Levels of a spiked oscillator in two dimensions, bounded by its classical partition function

In the continuum in two dimensions, H = −∇² + V(r) (ħ = 1, mass ½), with V(r) = r² + 1/r⁶. Bound the lowest level E for |m| = 0, 1, 2, 3, 4, 6 and 8, from integrals of the Boltzmann factor e^(−tV). Errors, in brackets, are relative to the kinetic energy.

Bounds are rounded outwards (lower ones down, upper ones up). Errors come from the printed numbers, unless stated otherwise.

Dividing out r^|m| makes each of these levels a ground state in D = 2 + 2|m| dimensions. There the classical partition function is Z = cJ/t^(D/2), with J = ∫r^(D−1) e^(−tV) dr and c = 2^(1−D)/Γ(D/2). Golden–Thompson gives e^(−tE) ≤ Z for every t (Symanzik's bound). One can instead bound the kinetic energy by the density's entropy (log-Sobolev), and then use Gibbs' variational principle. That raises the bound to E ≥ (D ln(e/2) − ln Z)/t, which is exact for an oscillator. For comparison, Hardy's inequality gives E ≥ min[V + 0.25(D − 2)²/r²]. From above, ψ = e^(−tV/2) has the energy ⟨V⟩ + 0.25t²⟨V′²⟩, where V′ = 2r − 6/r⁷. Integrals are enclosed in interval arithmetic, and errors are measured from the middle of a validated node count's interval.

For m = 0, D = 2, c = 1/2 and 4.532 < E < 4.533, with a kinetic energy near 1.37.
- Symanzik, at t = 1.6: J ≈ 0.03973 and ln Z ≈ −4.389, so E ≥ 2.74 (131%).
- Log-Sobolev, at t = 1.2: J ≈ 0.09633, so tE is at least about 0.614 + 3.215, and E ≥ 3.19 (98%). Numerically, Gibbs' step causes 28% of the unrounded error.
- The trial state, at t = 0.47: ⟨V⟩ ≈ 3.366 and ⟨V′²⟩ ≈ 34.043, so E ≤ 5.25 (52%).

The log-Sobolev bound in the other sectors:
|m| | c | t | J | ln Z | lower
1 | 1/8 | 1.1 | 0.2425 | −3.687 | 4.46 (32%)
2 | 1/64 | 1 | 0.8380 | −4.336 | 6.17 (6.3%)
3 | 1/768 | 1 | 2.7913 | −5.6173 | 8.072 (0.93%)
4 | 1/12288 | 1.01 | 11.0517 | −7.06355 | 10.0317 (0.13%)
6 | 1/5898240 | 1.002 | 352.1356 | −9.740134 | 14.00805 (0.0032%)
8 | 1/5284823040 | 1.0005 | 20010.118 | −12.4886105 | 18.002959 (0.00014%)

The other two lower bounds, the trial state's upper bound, and the true level with its uncertified kinetic energy:
|m| | Hardy | Symanzik | trial state | E between | ⟨T⟩
1 | 2.46 (144%) | 3.54 (84%) | 5.48 (25%) | 5.029 and 5.030 | 1.78
2 | 4.11 (81%) | 4.70 (60%) | 6.60 (9.3%) | 6.344 and 6.345 | 2.76
3 | 6.03 (54%) | 6.02 (54%) | 8.22 (2.9%) | 8.1081 and 8.1082 | 3.88
4 | 8.01 (41%) | 7.42 (53%) | 10.070 (0.64%) | 10.03807 and 10.03808 | 4.95
6 | 12.00 (29%) | 10.31 (53%) | 14.0102 (0.028%) | 14.008273 and 14.008274 | 6.99
8 | 16.00 (22%) | 13.24 (53%) | 18.00309 (0.0013%) | 18.0029719 and 18.0029720 | 9.00

Hardy beats Symanzik for |m| = 3, 4, 6 and 8, but never beats log-Sobolev here.